Frustrating spins 1/2 and 5/2 on a triangle with a dangling site on each vertex

Sites 1, 2, 3, 4, 6 have spin s = 5/2; site 5 has spin s = 1/2. H = Σ J Sᵢ·Sⱼ over 6 bonds:
J = 3 on 1–2, 2–3
J = 1 on 1–4, 2–5, 3–6
J = x on 1–3
As x rises from 0, bound the first point x* at which the ground state's total spin changes.

Bounds are rounded outwards (lower ones down, upper ones up), and the intercepts and slopes of the states' lines are rounded up.

Write H = A + xB. For x ≤ 0, Lieb–Mattis applies to the sublattices {1,3,5} and {2,4,6}, of spins 2×5/2 + 1/2 = 11/2 and 3×5/2 = 15/2, so S = 2. Let E be the lowest energy with S = 2, and F that of the other 13 sectors. Certified diagonalization (<0.1 s) gives, at x = 0:
S | multiplets | energy ≥ | slope ⟨B⟩ ≤
0 | 45 | −56.285 | 5.602
1 | 129 | −58.094 | 5.811
2 | 195 | −59.887 | 6.025
3 | 231 | −58.438 | 6.042
4 | 235 | −55.880 | 6.091
5 | 215 | −52.457 | 6.142
The 8 sectors left out have energy ≥ −48.163.

Split B into solvable pieces:
  S₁·S₃ ≥ −(5/2)×(5/2 + 1) = −8.75
So B ≥ −8.75. By Weyl, F ≥ −58.438 − 8.75x while E's state at x = 0 gives E ≤ −59.886 + 6.025x, so x* ≥ 1.448/14.775 ≥ 0.0980.

E and F are concave, so they lie above their chords and below their states' lines ⟨A⟩ + x⟨B⟩. The spin holds while one of E's lines is under F's chords, and has changed once one of F's lines is under E's chords.
x = 2: E ≥ −49.737 with line −53.125 + 1.695x, and F ≥ −49.308 (S = 1) with line −50.779 + 0.737x.
  −59.886 + 6.025x minus F's chord is −1.448 at 0 and 1.472 at 2, so x* ≥ 2×1.448/2.92 ≥ 0.99.
x = 1: E ≥ −54.028 with line −59.601 + 5.575x, and F ≥ −52.599 (S = 1) with line −57.566 + 4.968x.
  [0, 1] is safe: at worst, where two of E's lines meet at 0.285/0.45, −56.070 < −54.740.
  −59.601 + 5.575x minus F's chord is −1.427 at 1 and 0.857 at 2, so x* ≥ 1 + 1×1.427/2.284 ≥ 1.62.
x = 1.5: E ≥ −51.428 with line −58.384 + 4.638x, and F ≥ −50.419 (S = 1) with line −55.729 + 3.541x.
  [1.5, 2] is safe: at worst, where two of E's lines meet at 5.259/2.943, −50.096 < −49.782.

So S = 2 for every x up to 2, and x* is larger, if it exists. Classical spins start to cant near 1.50. Further diagonalization finds a ground state with S = 2 at x = 3, 5 and 10.